Sums of squares for a spin-½ chain with XXZ and ZX terms

Each site n ∈ ℤ has a spin ½, with Pauli matrices Xₙ, Yₙ, Zₙ, and

H = Σₙ [−XₙXₙ₊₁Zₙ₊₂ + ZₙXₙ₊₁].

Bound the ground-state energy per site, e, by writing H as a constant plus squares.

Bounds are rounded outwards (lower ones down, upper ones up). Gaps come from the printed numbers.

Term by term, e ≥ −2. Anticommuting terms do better, with a term shared among its translates where that helps: (0.5Z₁X₂ + 0.5Z₂X₃)² = 0.5 and (−(1/3)X₁X₂Z₃ − (1/3)X₂X₃Z₄ − (1/3)X₃X₄Z₅)² = 1/3, so e ≥ −√0.5 − √(1/3) ≥ −1.285.

A square A†A has a nonnegative mean, and a Pauli string's lies in [−1, 1]. Write ≃ for equality once summed over translates.
A = 11 + 8Z₁X₂ + 9Z₂X₃ − X₂X₃Z₄ + 3X₃X₄Z₅ has A†A = 276 + 176Z₁X₂ + 198Z₂X₃ − 22X₂X₃Z₄ + 66X₃X₄Z₅ − 16Z₁X₃Z₄ + 54Z₂X₄Z₅ + 48Z₁X₂X₃X₄Z₅ ≃ 276 + 374Z₁X₂ + 44X₁X₂Z₃ + 38Z₁X₃Z₄ + 48Z₁X₂X₃X₄Z₅.
B = 11 + 3Z₁X₂ − 6X₁X₂Z₃ − 4X₂X₃Z₄ − 5X₃X₄Z₅ has B†B = 207 + 66Z₁X₂ − 132X₁X₂Z₃ − 88X₂X₃Z₄ − 110X₃X₄Z₅ − 24Z₁X₃Z₄ − 30Z₁X₂X₃X₄Z₅ ≃ 207 + 66Z₁X₂ − 330X₁X₂Z₃ − 24Z₁X₃Z₄ − 30Z₁X₂X₃X₄Z₅.
The summand of H is then ≃ 0.00209 A†A + 0.00331 B†B − 1.26201 − 0.00012 Z₁X₂ + 0.00034 X₁X₂Z₃ + 0.00002 Z₁X₃Z₄ − 0.00102 Z₁X₂X₃X₄Z₅, so e ≥ −1.26201 − 0.00012 − 0.00034 − 0.00002 − 0.00102 = −1.26351.

Matrix-product states of bond dimension χ give e ≤ −1.005 (χ = 2), −1.062 (χ = 4), −1.072 (χ = 8), −1.074 (χ = 16) and −1.076 (χ = 32). From its unrounded means, the best has ⟨A†A⟩ = 41.6 and ⟨B†B⟩ = 29.5. With their weights these contribute 0.087 + 0.098 = 0.185 to its excess of about 0.188 over −1.26351, and the leftover strings the rest. The best product state found has −0.870, which puts the correlation energy at about 0.206. Gaps to −1.076 below are fractions of that.

A semidefinite program finds the best squares built from all strings, of limited length, in a window of sites, with leftover terms of H bounded by their size:

most factors | most sites spanned | window | strings | e ≥ | gap | time
1 | 1 | 4 | 13 | −2 | 449% | 0.01 s
1 | 1 | 12 | 37 | −2 | 449% | 0.03 s
2 | 2 | 4 | 40 | −1.345 | 131% | 0.03 s
2 | 2 | 10 | 112 | −1.300 | 109% | 0.3 s
2 | 3 | 6 | 100 | −1.220 | 70% | 0.3 s
3 | 3 | 4 | 112 | −1.334 | 125% | 0.2 s
3 | 3 | 6 | 208 | −1.157 | 39% | 3 s
2 | 3 | 10 | 184 | −1.215 | 67% | 3 s

So −1.157 ≤ e ≤ −1.076. The lower bound comes from the row (3, 3, 6), by a separate certificate that is not printed. The row (2, 3, 6) falls from −1.220 to −1.242 when the squares may not use Xₙ anywhere, −1.241 without Yₙ, −1.240 without XₙZₙ₊₁, −1.240 without YₙZₙ₊₁, −1.232 without Zₙ, −1.229 without XₙYₙ₊₁, −1.226 without ZₙYₙ₊₂ and −1.224 without XₙXₙ₊₁. Other strings, which it uses no more than these, were not tested.

uncertified mean | best row's optimum | trial state
XₙXₙ₊₁Zₙ₊₂ | 0.535 | 0.472
ZₙXₙ₊₁ | −0.621 | −0.605
ZₙXₙ₊₂Zₙ₊₃ | −0.503 | −0.405
ZₙXₙ₊₁Xₙ₊₂Xₙ₊₃Zₙ₊₄ | −0.350 | −0.283